The spin of four strongly repelling electrons on an eight-dot piece of the triangular lattice

The dots, with one orbital each, lie on a triangular grid:

   1   2
 3       4   5
   6   7
     8

The nine nearest-neighbour bonds are 1–2, 4–5, 6–7–8, 1–3, 2–4, 3–6, 4–7 and 6–8. The Hamiltonian is H = −t Σ hᵢⱼ + U Σ nᵢ↑nᵢ↓, where hᵢⱼ = Σσ (c†ᵢσ cⱼσ + h.c.) hops along a bond. Here t = −1, so energies are in units of |t|.

This finite Hubbard model holds four electrons, and E(S) is its lowest energy with total spin S. Which spin does the ground state have at large U, and from which U on can that be proved?

Each U that suffices for the proof is rounded up, as are bounds marked ≤, and any U up to which a trial state wins is rounded down. Ratios and percentages come from the printed numbers.

The one-electron levels are −2.10314, −1.51834, −1, −0.67124, 0.10268, 1.23694, 1.49343 and 2.45967. The fully polarized state fills the lowest four, for an energy of −5.2927 at any U. Let T be the hopping, P project on states with no doubly occupied dot, and Q = 1 − P. At U = ∞ only PTP is left.

S | multiplets in P | in Q | lowest of T | lowest of PTP
0 | 140 | 196 | −7.2430 | −5.25735
1 | 210 | 168 | −6.7246 | −5.27227
2 | 70 | 0 | −5.2927 | −5.29272

The quintet wins at U = ∞, and since that state feels no repulsion, its energy E* ≈ −5.29272 is an upper bound at every U. For another spin, let γ be the height of PTP above E*, and κ the depth of T below E*, so that Q(H − E*)Q ≥ U − κ. With B = QTP, the Schur complement shows that this spin lies above E* once U > κ + ‖B(PTP − E*)⁻¹B†‖, and more crudely once U > κ + ‖B‖²/γ. For S = 0 the crude value is about 1.9503 + 17.81/0.03537. Keeping all of QHQ gives the exact U at which the spin passes E*. Each value is rounded up and verified (0.1 s in all), and covers every larger U.

S | κ | γ | ‖B‖² | U that suffices: crude | with the resolvent | with all of QHQ
0 | 1.9503 | 0.03537 | 17.81 | 506 | 107 | 103
1 | 1.4319 | 0.02045 | 11.24 | 552 | 107 | 102

So the ground state is a quintet for every U ≥ 103. The crude test asks for 5.4 times that, and the resolvent for 1.04 times. The limit is set by S = 0, although S = 1 comes closer at U = ∞. Trial states show where full polarization fails. Moving the top electron to the lowest orbital with its spin reversed gains 1.4319, and costs U times the double occupancy Σ⟨nᵢ↑⟩⟨nᵢ↓⟩ = 0.445×0.121 + 0.420×0.166 + 0.335×0.105 + 0.398×0.259 + 0.119×0.058 + 0.571×0.112 + 0.491×0.177 + 0.221×0.002 ≈ 0.420. A Gutzwiller factor g on the doubly occupied amplitudes trades one for the other.

g | ⟨T⟩ − E* ≤ | double occupancy ≤ | beats E* for U <
1 | −1.4319 | 0.42007 | 3.40
0.7 | −1.2779 | 0.26196 | 4.87
0.5 | −0.9414 | 0.15333 | 6.13
0.3 | −0.3659 | 0.06121 | 5.97
0.2 | 0.0094 | 0.02816 | never

The best state with one reversed spin beats E* up to U = 101, and one with S = 0 up to 102. The threshold for full polarization therefore lies between 102 and 103. The table's best Gutzwiller state gets to 6% of the latter. Uncertified values of E(S) − E*, for the spins that depend on U, are:

U | S = 0 | S = 1
5 | −0.639 | −0.393
10 | −0.330 | −0.183
20 | −0.149 | −0.082
50 | −0.037 | −0.021
100 | −0.001 | −0.0004
200 | 0.017 | 0.010
500 | 0.028 | 0.016

Other electron numbers N < 8 go the same way. Near ties at U = ∞ are left undecided.

N | E* | other S | κ | γ | ‖B‖² | U with the resolvent | with all of QHQ
2 | −3.7180 (S = 0) | 1 | −0.0965 | 0.0965 | 0.00 | 0 | 0
3 | −4.7420 (S = 1/2) | 3/2 | −0.1205 | 0.1205 | 0.00 | 0 | 0
5 | −5.2152 (S = 3/2) | 1/2 | 3.0278 | 0.0709 | 18.09 | 67.4 | 62.4
5 | the same | 5/2 | −0.0252 | 0.0252 | 0.00 | 0 | 0
6 | −4.207 (S = 0, 1 or 2, within 0.01) | – | – | – | – | – | –
7 | −2.460 (S = 1/2, 3/2, 5/2 or 7/2, within 0.01) | – | – | – | – | – | –